Casimir inequalities for a spin-½ Heisenberg strip with one site, one triangle and five squares per cell

Each site n ∈ ℤ has a spin Sₙ of length ½ (ħ = 1), and

H = Σₙ [Sₙ·Sₙ₊₂ + 2 Sₙ·Sₙ₊₃ + Sₙ·Sₙ₊₄].

Bound the ground-state energy per site, e, in exact rationals by adding angular momenta.

Bounds and percentage ranges are rounded outwards (lower ends down, upper ends up), but a fraction's decimal after ≈ is rounded to the nearest. The gap and percentages come from the printed bounds.

Averaged over n, let x = ⟨Sₙ·Sₙ₊₂⟩, y = ⟨Sₙ·Sₙ₊₃⟩ and z = ⟨Sₙ·Sₙ₊₄⟩, so that e = x + 2y + z. A block here is two groups of spins, with one coupling inside each and one between them. The pairs in a group of total length A add up to [A(A + 1) − Σs(s + 1)]/2, and groups of lengths A ≥ B have a scalar product in [−B(A + 1), AB]. A block's lowest level is a linear inequality on the means, and a linear program combines these.

Single bonds give x ≥ −3/4, y ≥ −3/4 and z ≥ −3/4, so e ≥ −3/4 − 3/2 − 3/4 = −3.

Blocks of three spins:
- (S₁ + S₃ + S₅)² ≥ 3/4 (spin ½ or more) puts its three pairs' sum at or above (3/4 − 3×3/4)/2, so 2x + z ≥ −3/4 (the last optimum had −9/4).
- S₄·(S₁ + S₇) ≥ −½×(1 + 1), so y ≥ −1/2 (was −3/4).
- S₅·(S₁ + S₂) ≥ −½×(1 + 1), so y + z ≥ −1 (was −3/2).
Then e = (1/2)(2x + z) + (3/2)y + (1/2)(y + z) ≥ −3/8 − 3/4 − 1/2 = −13/8 = −1.625. An optimal point is x = −1/8, y = −1/2, z = −1/2.

Blocks of four spins:
- S₅·(S₁ + S₂ + S₈) ≥ −½×(3/2 + 1), so 2y + z ≥ −5/4 (was −3/2).
Then e = (1/2)(2x + z) + y + (1/2)(2y + z) ≥ −3/8 − 1/2 − 5/8 = −3/2 = −1.5. An optimal point is x = −1/4, y = −1/2, z = −1/4. Such blocks of five or six gain nothing in x, y and z alone.

Bring in the uncoupled p = ⟨Sₙ·Sₙ₊₁⟩, which must cancel in the end:
- With S₄ + S₅ of length 0 or 1, (S₄ + S₅)·(S₁ + S₂ + S₇ + S₈) + 3 S₄·S₅ is at least 0 − 9/4 = −9/4 or −3 + 3/4 = −9/4, so 2x + 4y + 2z + 3p ≥ −9/4.
- With S₁ + S₃ of length 0 or 1, −2 S₂·(S₁ + S₃) + S₁·S₃ is at least 0 − 3/4 = −3/4 or −1 + 1/4 = −3/4, so x − 4p ≥ −3/4.
Then e = (4/11)(2x + 4y + 2z + 3p) + (3/11)(x − 4p) + (3/11)(2y + z) ≥ −9/11 − 9/44 − 15/44 = −15/11 ≈ −1.3636. An optimal point is x = −5/44, y = −1/2, z = −1/4, p = 7/44.

Bring in the uncoupled q = ⟨Sₙ·Sₙ₊₅⟩, r = ⟨Sₙ·Sₙ₊₆⟩ and t = ⟨Sₙ·Sₙ₊₇⟩, which must cancel in the end:
- With S₁ + S₃ + S₄ + S₇ of length 0, 1 or 2, −2 S₂·(S₁ + S₃ + S₄ + S₇) + S₁·S₃ + S₁·S₄ + S₁·S₇ + S₃·S₄ + S₃·S₇ + S₄·S₇ is at least 0 − 3/2 = −3/2, −1 − 1/2 = −3/2 or −2 + 3/2 = −1/2, so −x + 2y + z − 3p − 2q + r ≥ −3/2.
- With S₁ + S₂ + S₃ + S₈ of length 0, 1 or 2, 4 S₅·(S₁ + S₂ + S₃ + S₈) + S₁·S₂ + S₁·S₃ + S₁·S₈ + S₂·S₃ + S₂·S₈ + S₃·S₈ is at least 0 − 3/2 = −3/2, −4 − 1/2 = −9/2 or −6 + 3/2 = −9/2, so 5x + 8y + 4z + 2p + q + r + t ≥ −9/2.
- With S₁ + S₃ + S₄ + S₇ + S₈ of length ½, 3/2 or 5/2, −3 S₂·(S₁ + S₃ + S₄ + S₇ + S₈) + S₁·S₃ + S₁·S₄ + S₁·S₇ + S₁·S₈ + S₃·S₄ + S₃·S₇ + S₃·S₈ + S₄·S₇ + S₄·S₈ + S₇·S₈ is at least −3/4 − 3/2 = −9/4, −9/4 + 0 = −9/4 or −15/4 + 5/2 = −5/4, so −2x + 2y + 2z − 4p − 2q − 2r + t ≥ −9/4.
- With S₁ + S₂ + S₃ + S₇ of length 0, 1 or 2, −4 S₈·(S₁ + S₂ + S₃ + S₇) + S₁·S₂ + S₁·S₃ + S₁·S₇ + S₂·S₃ + S₂·S₇ + S₃·S₇ is at least 0 − 3/2 = −3/2, −2 − 1/2 = −5/2 or −4 + 3/2 = −5/2, so x + z − 2p − 3q − 3r − 4t ≥ −5/2.
- (S₁ + S₄ + S₇)² ≥ 3/4 (spin ½ or more) puts its three pairs' sum at or above (3/4 − 3×3/4)/2, so 2y + r ≥ −3/4.
- With S₁ + S₂ of length 0 or 1, −2 S₈·(S₁ + S₂) + S₁·S₂ is at least 0 − 3/4 = −3/4 or −1 + 1/4 = −3/4, so p − 2r − 2t ≥ −3/4.
Then e = (36/619)(−x + 2y + z − 3p − 2q + r) + (133/619)(5x + 8y + 4z + 2p + q + r + t) + (23/619)(−2x + 2y + 2z − 4p − 2q − 2r + t) + (5/619)(x + z − 2p − 3q − 3r − 4t) + (31/619)(x − 4p) + (28/619)(2y + r) + (68/619)(p − 2r − 2t) ≥ −54/619 − 1197/1238 − 207/2476 − 25/1238 − 93/2476 − 21/619 − 51/619 = −812/619 ≈ −1.3118. An optimal point is x = −293/2476, y = −613/1238, z = −503/2476, p = 391/2476, q = 237/2476, r = 595/2476, t = 529/2476.

All two-group blocks of up to six among nine consecutive spins, with 8 unknowns, give e ≥ −1.3102 from 8 inequalities, a separate certificate that is not printed. The uncoupled p, q, r and t were picked with hindsight, by trying subsets of the means in this program's certificate.

From above, take products of blocks in which two groups at full length are coupled to their least total spin. The projection theorem gives the moments, and a bond between blocks has their product. Periods of 1, 2, 3, 4 and 6 sites were searched.
- Single spins, repeated every six sites: point S₁, S₂, S₃ up and S₄, S₅, S₆ down. Then x = (2×1/4 − 4×1/4)/6 = −1/12, y = −1/4 and z = (−4×1/4 + 2×1/4)/6 = −1/12, so e ≤ −2/3 ≈ −0.6667.
- Pairs, repeated every two sites: couple S₁ with S₄ to a singlet, so that ⟨S₁·S₄⟩ = −3/4. Then x = 0, y = (−3/4 + 0)/2 = −3/8 and z = 0, so e ≤ −3/4 = −0.75.
- Up to four spins: nothing lower was found.

Numerically, weighted clusters of 13 spins certify e ≥ −1.168 (6 s), and a matrix-product state of bond dimension 32 certifies e ≤ −1.082 (2 s). The gap between the rational bounds −1.3102 (from all two-group blocks) and −3/4 is 0.560, about 52% of |e| ≈ 1.082. By the numerical bounds, the rational lower bound's own error is 25 to 41% of that gap.

The matrix-product state has x = −0.130, y = −0.399, z = −0.154, p = 0.122, q = 0.077, r = 0.187 and t = 0.108 (uncertified). Its excess over −812/619, which includes its own error, is the sum of each inequality's slack times its multiplier:

inequality | slack | multiplier | product
−x + 2y + z − 3p − 2q + r ≥ −3/2 | 0.345 | 36/619 | 0.020
5x + 8y + 4z + 2p + q + r + t ≥ −9/2 | 0.658 | 133/619 | 0.141
−2x + 2y + 2z − 4p − 2q − 2r + t ≥ −9/4 | 0.496 | 23/619 | 0.018
x + z − 2p − 3q − 3r − 4t ≥ −5/2 | 0.748 | 5/619 | 0.006
x − 4p ≥ −3/4 | 0.132 | 31/619 | 0.007
2y + r ≥ −3/4 | 0.139 | 28/619 | 0.006
p − 2r − 2t ≥ −3/4 | 0.282 | 68/619 | 0.031

These products, from the rounded means, add up to 0.229.

With coupling J on the x and z bonds, e = Jx + 2y + Jz. Keep to coupled pairs. Other blocks then matter too:
- S₅·(S₁ + S₂ + S₈ + S₉) ≥ −½×(2 + 1), so y + z ≥ −3/4.
- S₅·(S₁ + S₉) ≥ −½×(1 + 1), so z ≥ −1/2.

J | optimal x, y, z | e ≥
0 to 4 | −1/4, −1/2, −1/4 | −1 − (1/2)J
4 to 8 | −1/8, −1/4, −1/2 | −1/2 − (5/8)J